Two-dimensional He⁺ in a strip of width 1.4 and in an electric field of 2.5, odd in x: a lower bound from the local energy, built term by term

An electron moves in the xz plane at distance r from a nucleus of charge 2 fixed at the origin. An electric field of 2.5 is parallel to z. A hard wall confines it to −0.4 ≤ z ≤ 1. E is the lowest level that is odd in x. In atomic units
  H = −∇²/2 + V, with V = 5z/2 − 2/r.
A large variational calculation gives E ≈ 1.82036 (computed). The task is to prove a lower bound without a basis set.

The configurations are |z| ≤ r with −0.4 ≤ z ≤ 1. The lowest state is unique and has no nodes beyond those that its symmetry forces, so it is χ times a function of r and z, where χ = x. As ∇²χ = 0, ∇²(χf) = χΔf, where Δf = ∇²f + 2∇χ·∇f/χ. Then
  |∇r|² = 1, |∇z|² = 1, ∇r·∇z = z/r, Δr = 3/r, Δz = 0.

The local energy of φ = χ exp(−S) is
  W = Hφ/φ = V + ΔS/2 − |∇S|²/2.
For any state ψ of this form, integration by parts gives ⟨ψ|H − W|ψ⟩ = ∫|∇ψ − ψ∇φ/φ|²/2 ≥ 0, so E ≥ inf W (Barta's inequality). Here S must be finite inside the region. It may have cusps, but no kink across a line, which would add a delta function to W. W is concave in the coefficients of S, so optimizing them is a convex problem with one constraint for each configuration, and only a few constraints are active. Adding a multiple of f to S changes W at the rate Δf/2 − ∇S·∇f. It can raise the best bound by at most its coefficient times the sum of these rates, weighted by the active constraints' Lagrange multipliers. Limits are for ε → 0⁺. Where W diverges, the constraint is that its leading coefficient is not negative, and the rates are those of that coefficient. The rates use the printed coefficients. Multipliers and optimized values are only computed. The multipliers add up to 1, apart from those where W diverges, and negligible ones are left out. “Proved” means that W ≥ the bound, with its denominators cleared, was verified rigorously for all configurations by Bernstein subdivision. Proved bounds are rounded down, and the gaps and their percentages come from the bounds and E as printed.

Start with S = αr + βz + γ ln(0.4 + z) + δ ln(1 − z), for which
  W = (3α − 4)/(2r) − α²/2 + 5z/2 − δ/(2(1 − z)²) − γ/(2(0.4 + z)²) − (β − δ/(1 − z) + γ/(0.4 + z))²/2 − αz(β − δ/(1 − z) + γ/(0.4 + z))/r.
With δ = −0.5, γ = −0.7, β = 0.4 and α = 1.47, E ≥ 0.75 is proved, which leaves a gap of 1.1 to the computed E.
At the optimum, the active constraints are:
  (1) r = 1/ε + 0.16, z = 0.16 (far away, at 90° to +z): multiplier 0.45
  (2) r = 0.64, z = 0.64 (along +z): multiplier 0.35
  (3) r = 0.19, z = −0.19 (along −z): multiplier 0.2
Constraint (1) lies on r = 1/ε + z, where
  W → −α²/2 + 5z/2 − δ/(2(1 − z)²) − γ/(2(0.4 + z)²) − (β − δ/(1 − z) + γ/(0.4 + z))²/2.

Each new term comes from a scan of simple ones, with constants sized from the variational wave function. Every candidate in turn is added, with all the coefficients roughly optimized, and one is picked by how much of the gap it closes, with a penalty for a long Δf. The other candidates shown are sampled afterwards, favouring those that gain, but leaving out any that beat it or nearly tie. Pairs of the candidates shown are tried too, though some may be skipped. A pair is kept only if it looks clearly better than those tried that include the term picked and have no tiny coefficient. The search also tries dropping a term that it added earlier, or changing any constant in it. These tries are reported only when they are adopted.

Round 1. About 50 candidates are tried for a term ηf, including these:
  f = z²/(1 + r)², Δf = 2/(1 + r)² − 14z²/(r(1 + r)³) + 6z²/(1 + r)⁴.
  f = 1/(0.5 + r + z), Δf = −3/(r(0.5 + r + z)²) + 4/(0.5 + r + z)³ + 4z/(r(0.5 + r + z)³).
  f = ln(0.5 + r²), Δf = 8/(0.5 + r²) − 4r²/(0.5 + r²)².
  f = ln(2 + r²), Δf = 8/(2 + r²) − 4r²/(2 + r²)².
  f = ln(0.5 + r + z), Δf = 3/(r(0.5 + r + z)) − 2/(0.5 + r + z)² − 2z/(r(0.5 + r + z)²).
  f = z³/(1 + r), Δf = 6z/(1 + r) − 9z³/(r(1 + r)²) + 2z³/(1 + r)³.
With all the coefficients optimized again:
  f | rates at (1), (2), (3) | weighted sum | best η | bound
  z²/(1 + r)² | 0, −1.2, −0.93 | −0.61 | −1.5 | 1.37
  1/(0.5 + r + z) | 0, 1.6, −32 | −5.8 | −0.17 | 1.24
  ln(0.5 + r²) | 0, −0.23, 4.4 | 0.80 | 0.22 | 0.87
  ln(2 + r²) | 0, 0.15, 1.2 | 0.29 | 0.16 | 0.82
  ln(0.5 + r + z) | 0, −2.2, 16 | 2.4 | 0.32 | 1.13
  z³/(1 + r) | 0, −1.1, −0.025 | −0.39 | −0.88 | 1.06
Keep z²/(1 + r)², so that S = αr + βz + γ ln(0.4 + z) + δ ln(1 − z) + ηz²/(1 + r)².
With η = −1.5, δ = −0.86, γ = −1, β = 0.5 and α = 1.47, E ≥ 1.34 is proved, which leaves a gap of 0.48.
At the optimum, the active constraints are:
  (1) r = 1, z = 0.2 (at 78° to +z): multiplier 0.88
  (2) r = 0.21, z = −0.21 (along −z): multiplier 0.07
  (3) r = 0.84, z = 0.84 (along +z): multiplier 0.05
  (4) r = 0.4, z = ε − 0.4 (at the wall, along −z): ε²W → −γ²/2 − γ/2, multiplier 1.2
Constraint (2) lies on r = −z, where
  W = (4 − 3α)/(2z) + 5z/2 + (2η − δ)/(2(1 − z)²) + 7ηz/(1 − z)³ + 3ηz²/(1 − z)⁴ − γ/(2(0.4 + z)²) − (α − β + δ/(1 − z) − 2ηz/(1 − z)² − 2ηz²/(1 − z)³ − γ/(0.4 + z))²/2.

Round 2. About 45 candidates are tried for a term ζf, including these:
  f = z²/(3 + r)², Δf = 2/(3 + r)² − 14z²/(r(3 + r)³) + 6z²/(3 + r)⁴.
  f = z³/(0.3 + r)², Δf = 6z/(0.3 + r)² − 18z³/(r(0.3 + r)³) + 6z³/(0.3 + r)⁴.
  f = z⁴, Δf = 12z².
  f = z², Δf = 2.
  f = 1/(1 + r − z), Δf = −3/(r(1 + r − z)²) + 4/(1 + r − z)³ − 4z/(r(1 + r − z)³).
  f = z/(0.3 + r), Δf = 2z/(0.3 + r)³ − 5z/(r(0.3 + r)²).
  f = z²/(0.3 + r)², Δf = 2/(0.3 + r)² − 14z²/(r(0.3 + r)³) + 6z²/(0.3 + r)⁴.
With all the coefficients optimized again:
  f | rates at (1), (2), (3), (4) | weighted sum | best ζ | bound
  z²/(3 + r)² | 0.059, −0.14, −0.57, 0 | 0.014 | 5.9 | 1.42
  z³/(0.3 + r)² | 0.34, 2.1, −6.4, 0 | 0.13 | no gain (meaning under about 1% of what is left to gain)
  z⁴ | 0.24, 0.073, −10, 0 | −0.28 | −0.18 | 1.41
  z² | 0.98, −1.2, −9.3, 0 | 0.31 | 0.39 | 1.45
  1/(1 + r − z) | 0.24, 3.0, −1.8, 0 | 0.33 | 0.14 | 1.41
  z/(0.3 + r) | −0.077, 14, −2.8, 0 | 0.77 | 0.16 | 1.43
  z²/(0.3 + r)² | 0.55, −10, −4.0, 0 | −0.42 | −0.19 | 1.41
Keep z², so that S = αr + βz + γ ln(0.4 + z) + δ ln(1 − z) + ηz²/(1 + r)² + ζz².
With ζ = 0.4, η = −2.1, δ = −0.68, γ = −0.97, β = 0.54 and α = 1.5, E ≥ 1.43 is proved, which leaves a gap of 0.39.
At the optimum, the active constraints are:
  (1) r = 0.74, z = 0.14 (at 79° to +z): multiplier 0.78
  (2) r = 1.43, z = 0.64 (at 63° to +z): multiplier 0.11
  (3) r = 0.81, z = 0.81 (along +z): multiplier 0.06
  (4) r = 0.28, z = −0.28 (along −z): multiplier 0.05
Constraint (3) lies on r = z, where
  W = (3α − 4)/(2z) + ζ + 5z/2 + η/(1 + z)² − 7ηz/(1 + z)³ + 3ηz²/(1 + z)⁴ − δ/(2(1 − z)²) − γ/(2(0.4 + z)²) − (α + β + 2ζz + 2ηz/(1 + z)² − 2ηz²/(1 + z)³ − δ/(1 − z) + γ/(0.4 + z))²/2.

Round 3. About 45 candidates are tried for a term κf, including these:
  f = z/(1 + r)², Δf = 6z/(1 + r)⁴ − 10z/(r(1 + r)³).
  f = z/(0.5 + r²), Δf = 8r²z/(0.5 + r²)³ − 12z/(0.5 + r²)².
  f = z/(0.3 + r).
  f = ln(0.3 + r − z), Δf = 3/(r(0.3 + r − z)) − 2/(0.3 + r − z)² + 2z/(r(0.3 + r − z)²).
With all the coefficients optimized again:
  f | rates at (1), (2), (3), (4) | weighted sum | best κ | bound
  z/(1 + r)² | 0.028, −0.28, −0.77, 4.9 | 0.19 | 0.73 | 1.53
  z/(0.5 + r²) | 0.017, −0.52, −1.7, 15 | 0.60 | 0.23 | 1.54
  z/(0.3 + r) | 0.12, −1.1, −2.6, 13 | 0.47 | 0.26 | 1.52
  ln(0.3 + r − z) | −0.61, 0.46, 6.2, −15 | −0.80 | −0.086 | 1.50
Keep z/(0.5 + r²), so that S = αr + βz + γ ln(0.4 + z) + δ ln(1 − z) + ηz²/(1 + r)² + ζz² + κz/(0.5 + r²).
With κ = 0.23, ζ = 0.66, η = −2.2, δ = −0.6, γ = −0.95, β = 0.25 and α = 1.557, E ≥ 1.52 is proved, which leaves a gap of 0.30.
At the optimum, the active constraints are:
  (1) r = 0.64, z = 0.14 (at 77° to +z): multiplier 0.7
  (2) r = 1/ε + 0.01, z = −0.01 (far away, at 90° to +z): multiplier 0.12
  (3) r = 0.79, z = 0.79 (along +z): multiplier 0.09
  (4) r = 1.1, z = 0.72 (at 49° to +z): multiplier 0.07
  (5) r = 0.32, z = −0.32 (along −z): multiplier 0.02
Constraint (2) lies on r = 1/ε − z, where
  W → ζ − α²/2 + 5z/2 − δ/(2(1 − z)²) − γ/(2(0.4 + z)²) − (β + 2ζz − δ/(1 − z) + γ/(0.4 + z))²/2.

Round 4. About 45 candidates are tried for a term νf, including these:
  f = 1/(1 + r − z).
  f = ln(2 + r²).
  f = z⁴.
  f = z⁴/(3 + r)², Δf = 12z²/(3 + r)² − 22z⁴/(r(3 + r)³) + 6z⁴/(3 + r)⁴.
  f = z³/(3 + r)², Δf = 6z/(3 + r)² − 18z³/(r(3 + r)³) + 6z³/(3 + r)⁴.
  f = z³/(3 + r), Δf = 6z/(3 + r) − 9z³/(r(3 + r)²) + 2z³/(3 + r)³.
With all the coefficients optimized again:
  f | rates at (1), (2), (3), (4), (5) | weighted sum | best ν | bound
  1/(1 + r − z) | 0.16, 0, −1.9, −0.50, 8.3 | 0.072 | 0.17 | 1.542
  ln(2 + r²) | 0.78, 0, −1.2, −1.0, −1.9 | 0.33 | 0.26 | 1.569
  z⁴ | 0.12, 0.00059, −4.7, −1.4, −1.0 | −0.46 | −0.34 | 1.643
  z⁴/(3 + r)² | 0.0090, 0, −0.36, −0.096, −0.093 | −0.035 | −5.0 | 1.654
  z³/(3 + r)² | 0.032, 0, −0.41, −0.16, 0.26 | −0.021 | −4.0 | 1.577
  z³/(3 + r) | 0.12, 0, −1.5, −0.64, 0.85 | −0.079 | −1.3 | 1.593
Keep z⁴/(3 + r)², so that S = αr + βz + γ ln(0.4 + z) + δ ln(1 − z) + ηz²/(1 + r)² + ζz² + κz/(0.5 + r²) + νz⁴/(3 + r)².
With ν = −5, κ = 0.2, ζ = 0.5, η = −2, δ = −0.97, γ = −0.944, β = −0.075 and α = 1.55, E ≥ 1.647 is proved, which leaves a gap of 0.17.
At the optimum, the active constraints are:
  (1) r = 0.62, z = 0.19 (at 72° to +z): multiplier 0.545
  (2) r = 1.13, z = 0.59 (at 59° to +z): multiplier 0.22
  (3) r = 1.77, z = −0.05 (at 92° to +z): multiplier 0.19
  (4) r = 0.29, z = −0.29 (along −z): multiplier 0.03
  (5) r = 0.86, z = 0.86 (along +z): multiplier 0.01
  (6) r = 13.9, z = 0.9 (at 86° to +z): multiplier 0.005

Round 5. About 45 candidates are tried for a term τf, including these:
  f = ln(0.3 + r − z).
  f = z³, Δf = 6z.
  f = ln(2 + r²).
  f = rz, Δf = 5z/r. It makes ε²W → −τ²/2 at r = 1/ε, z = 0, so τ = 0.
  f = z³/r², Δf = 6z/r² − 12z³/r⁴.
With all the coefficients optimized again:
  f | rates at (1), (2), (3), (4), (5), (6) | weighted sum | best τ | bound
  ln(0.3 + r − z) | 0.22, 0.71, −1.5, −17, 5.8, 0.58 | −0.46 | −0.069 | 1.668
  z³ | 0.559, −0.453, −0.136, 1.38, −13.4, −21.2 | −0.019 | no gain
  ln(2 + r²) | 0.81, −0.60, −0.57, −0.60, −3.3, −0.30 | 0.15 | 0.24 | 1.675
  z³/r² | 1.3, −0.46, −0.043, 19, −11, −0.11 | 1.1 | 0.066 | 1.692
Keep z³/r², so that S = αr + βz + γ ln(0.4 + z) + δ ln(1 − z) + ηz²/(1 + r)² + ζz² + κz/(0.5 + r²) + νz⁴/(3 + r)² + τz³/r².
With τ = 0.07, ν = −5.5, κ = 0.2, ζ = 0.5, η = −2.16, δ = −0.97, γ = −0.983, β = −0.023 and α = 1.52, E ≥ 1.687 is proved, which leaves a gap of 0.13.

In all, S = 1.52r − 0.023z − 0.983 ln(0.4 + z) − 0.97 ln(1 − z) − 2.16z²/(1 + r)² + 0.5z² + 0.2z/(0.5 + r²) − 5.5z⁴/(3 + r)² + 0.07z³/r²
gives E ≥ 1.687. The gap is 12% of the first one. Optimized, all the terms give 1.692, and leaving out one that was added earlier would give:
  without z²/(1 + r)²: 1.01
  without z²: 1.53
  without z/(0.5 + r²): 1.56
  without z⁴/(3 + r)²: 1.54